Solvable potentials from below for a sextic potential in three dimensions

(a) A particle in three dimensions has H = −∇² + V with V = 2r⁶ + r⁴/2 + r²/2 (ħ²/2m = 1). E₀ < E₁ < … are its levels among radial states. Bound the first levels from below, each by its own solvable potential, and enclose the spacing E₁ − E₀.
(b) As in (a), with V = 2r⁶ + 4r⁴ + r²/2.
(c) As in (a), with V = 2r⁶ + 9r⁴ + r²/2.

Bounds are rounded outwards (lower ones down, upper ones up). Percentages and bounds on E₁ − E₀ come from the rounded numbers as printed.

(a) Here ∇²ψ = ψ″ + 2ψ′/r, with weight r².

By the min–max principle, V ≥ V₀ + C everywhere puts each level at least C above the matching level of V₀. The best V₀ can differ for each n.

Level n = 0. The harmonic potential V₀ = 4r² has levels eₙ = 2(4n + 3). Since
  V − V₀ + 13/8 = 2r⁶ + r⁴/2 − 7r²/2 + 13/8 = 2r²(r² − 3/4)² + (7/2)(r² − 37/56)² + 87/896 ≥ 0
min–max gives E₀ ≥ 6 − 13/8 = 35/8.

Level n = 1. The harmonic potential V₀ = 9r² has levels eₙ = 3(4n + 3). Since
  V − V₀ + 49/8 = 2r⁶ + r⁴/2 − 17r²/2 + 49/8 = 2r²(r² − 1)² + (9/2)(r² − 7/6)² ≥ 0
min–max gives E₁ ≥ 21 − 49/8 = 119/8.

Level n = 2. The harmonic potential V₀ = 16r² has levels eₙ = 4(4n + 3). Since
  V − V₀ + 77/5 = 2r⁶ + r⁴/2 − 31r²/2 + 77/5 = (r² − 3/2)²(2r² + 4) + (5/2)(r² − 8/5)² ≥ 0
min–max gives E₂ ≥ 44 − 77/5 = 143/5.

Upper bounds. The eigenvalues of H on any two-dimensional subspace, its Ritz values, lie above E₀ and E₁ in turn. Take φ = e^(−7r²/4) and the orthogonal χ = (r² − 3/7)φ. Matrix elements are taken as (g, Hh) = ∫(g′h′ + Vgh). Averaging over the normalized φ², ⟨rⁿ⁺²⟩/⟨rⁿ⟩ = (n + 3)/7, so ⟨r²⟩ = 3/7, ⟨r⁴⟩ = 15/49, ⟨r⁶⟩ = 15/49, ⟨r⁸⟩ = 135/343 and ⟨r¹⁰⟩ = 1485/2401. Then
  (φ, Hφ) = ⟨2r⁶ + r⁴/2 + 51r²/4⟩ = 30/49 + 15/98 + 153/28 = 1221/196
  (φ, Hχ) = ⟨2r⁸ − 5r⁶/14 + 351r⁴/28 − 349r²/28⟩ = 270/343 − 75/686 + 5265/1372 − 1047/196 = −81/98
  (χ, Hχ) = ⟨2r¹⁰ − 17r⁸/14 + 2487r⁶/196 − 1217r⁴/49 + 2419r²/196⟩ = 2970/2401 − 2295/4802 + 37305/9604 − 18255/2401 + 7257/1372 = 11187/4802
  ‖χ‖² = ⟨r⁴ − 6r²/7 + 9/49⟩ = 15/49 − 18/49 + 9/49 = 6/49
The Ritz values solve (E − 1221/196)(E − 3729/196) = 2187/392, so E₀ ≤ 2475/196 − √((627/98)² + 2187/392) < 5.9 and E₁ ≤ 2475/196 + √((627/98)² + 2187/392) < 19.5.

So 4.3 ≤ E₀ ≤ 5.9 and 14.8 ≤ E₁ ≤ 19.5, which gives 8.9 ≤ E₁ − E₀ ≤ 15.2. Numerically (not certified) the levels are 5.71, 18.84 and 36.40, so the lower bounds 4.3, 14.8 and 28.6 miss by 11%, 31% and 59% of the first spacing.

(b) Level n = 0. The harmonic potential V₀ = 25r²/4 has levels eₙ = (5/2)(4n + 3). Since
  V − V₀ + 5/3 = 2r⁶ + 4r⁴ − 23r²/4 + 5/3 = 2r²(r² − 1/2)² + 6(r² − 25/48)² + 5/128 ≥ 0
min–max gives E₀ ≥ 15/2 − 5/3 = 35/6.

Level n = 1. The harmonic potential V₀ = 16r² has levels eₙ = 4(4n + 3). Since
  V − V₀ + 48/5 = 2r⁶ + 4r⁴ − 31r²/2 + 48/5 = 2r²(r² − 1)² + 8(r² − 35/32)² + 19/640 ≥ 0
min–max gives E₁ ≥ 28 − 48/5 = 92/5.

Level n = 2. The harmonic potential V₀ = 16r² has levels eₙ = 4(4n + 3). Since
  V − V₀ + 77/8 = 2r⁶ + 4r⁴ − 31r²/2 + 77/8 = 2r²(r² − 1)² + 8(r² − 35/32)² + 7/128 ≥ 0
min–max gives E₂ ≥ 44 − 77/8 = 275/8.

Upper bounds. Take φ = e^(−2r²) and the orthogonal χ = (r² − 3/8)φ. Averaging over the normalized φ², ⟨rⁿ⁺²⟩/⟨rⁿ⟩ = (n + 3)/8, so ⟨r²⟩ = 3/8, ⟨r⁴⟩ = 15/64, ⟨r⁶⟩ = 105/512, ⟨r⁸⟩ = 945/4096 and ⟨r¹⁰⟩ = 10395/32768. Then
  (φ, Hφ) = ⟨2r⁶ + 4r⁴ + 33r²/2⟩ = 105/256 + 15/16 + 99/16 = 1929/256
  (φ, Hχ) = ⟨2r⁸ + 13r⁶/4 + 15r⁴ − 227r²/16⟩ = 945/2048 + 1365/2048 + 225/64 − 681/128 = −693/1024
  (χ, Hχ) = ⟨2r¹⁰ + 5r⁸/2 + 441r⁶/32 − 445r⁴/16 + 1577r²/128⟩ = 10395/16384 + 4725/8192 + 46305/16384 − 6675/1024 + 4731/1024 = 17523/8192
  ‖χ‖² = ⟨r⁴ − 3r²/4 + 9/64⟩ = 15/64 − 9/32 + 9/64 = 3/32
The Ritz values solve (E − 1929/256)(E − 5841/256) = 160083/32768, so E₀ ≤ 3885/256 − √((489/64)² + 160083/32768) < 7.3 and E₁ ≤ 3885/256 + √((489/64)² + 160083/32768) < 23.2.

So 5.8 ≤ E₀ ≤ 7.3 and 18.4 ≤ E₁ ≤ 23.2, which gives 11.1 ≤ E₁ − E₀ ≤ 17.4. Numerically (not certified) the levels are 7.13, 22.58 and 42.53, so the lower bounds 5.8, 18.4 and 34.3 miss by 8.6%, 27% and 53% of the first spacing.

(c) Level n = 0. The harmonic potential V₀ = 9r² has levels eₙ = 3(4n + 3). Since
  V − V₀ + 15/8 = 2r⁶ + 9r⁴ − 17r²/2 + 15/8 = (r² − 1/2)²(2r² + 3) + 8(r² − 3/8)² ≥ 0
min–max gives E₀ ≥ 9 − 15/8 = 57/8.

Level n = 1. The harmonic potential V₀ = 16r² has levels eₙ = 4(4n + 3). Since
  V − V₀ + 35/6 = 2r⁶ + 9r⁴ − 31r²/2 + 35/6 = (r² − 3/4)²(2r² + 63/8) + (33/8)(r² − 7/12)² ≥ 0
min–max gives E₁ ≥ 28 − 35/6 = 133/6.

Level n = 2. The harmonic potential V₀ = 25r² has levels eₙ = 5(4n + 3). Since
  V − V₀ + 109/8 = 2r⁶ + 9r⁴ − 49r²/2 + 109/8 = 2r²(r² − 1)² + 13(r² − 53/52)² + 25/208 ≥ 0
min–max gives E₂ ≥ 55 − 109/8 = 331/8.

Upper bounds. Take φ = e^(−5r²/2) and the orthogonal χ = (r² − 3/10)φ. Averaging over the normalized φ², ⟨rⁿ⁺²⟩/⟨rⁿ⟩ = (n + 3)/10, so ⟨r²⟩ = 3/10, ⟨r⁴⟩ = 3/20, ⟨r⁶⟩ = 21/200, ⟨r⁸⟩ = 189/2000 and ⟨r¹⁰⟩ = 2079/20000. Then
  (φ, Hφ) = ⟨2r⁶ + 9r⁴ + 51r²/2⟩ = 21/100 + 27/20 + 153/20 = 921/100
  (φ, Hχ) = ⟨2r⁸ + 42r⁶/5 + 114r⁴/5 − 353r²/20⟩ = 189/1000 + 441/500 + 171/50 − 1059/200 = −201/250
  (χ, Hχ) = ⟨2r¹⁰ + 39r⁸/5 + 507r⁶/25 − 3449r⁴/100 + 2459r²/200⟩ = 2079/10000 + 7371/10000 + 10647/5000 − 10347/2000 + 7377/2000 = 7947/5000
  ‖χ‖² = ⟨r⁴ − 3r²/5 + 9/100⟩ = 3/20 − 9/50 + 9/100 = 3/50
The Ritz values solve (E − 921/100)(E − 2649/100) = 13467/1250, so E₀ ≤ 357/20 − √((216/25)² + 13467/1250) < 8.7 and E₁ ≤ 357/20 + √((216/25)² + 13467/1250) < 27.1.

So 7.1 ≤ E₀ ≤ 8.7 and 22.1 ≤ E₁ ≤ 27.1, which gives 13.4 ≤ E₁ − E₀ ≤ 20.0. Numerically (not certified) the levels are 8.56, 26.62 and 49.41, so the lower bounds 7.1, 22.1 and 41.3 miss by 8.1%, 25% and 45% of the first spacing.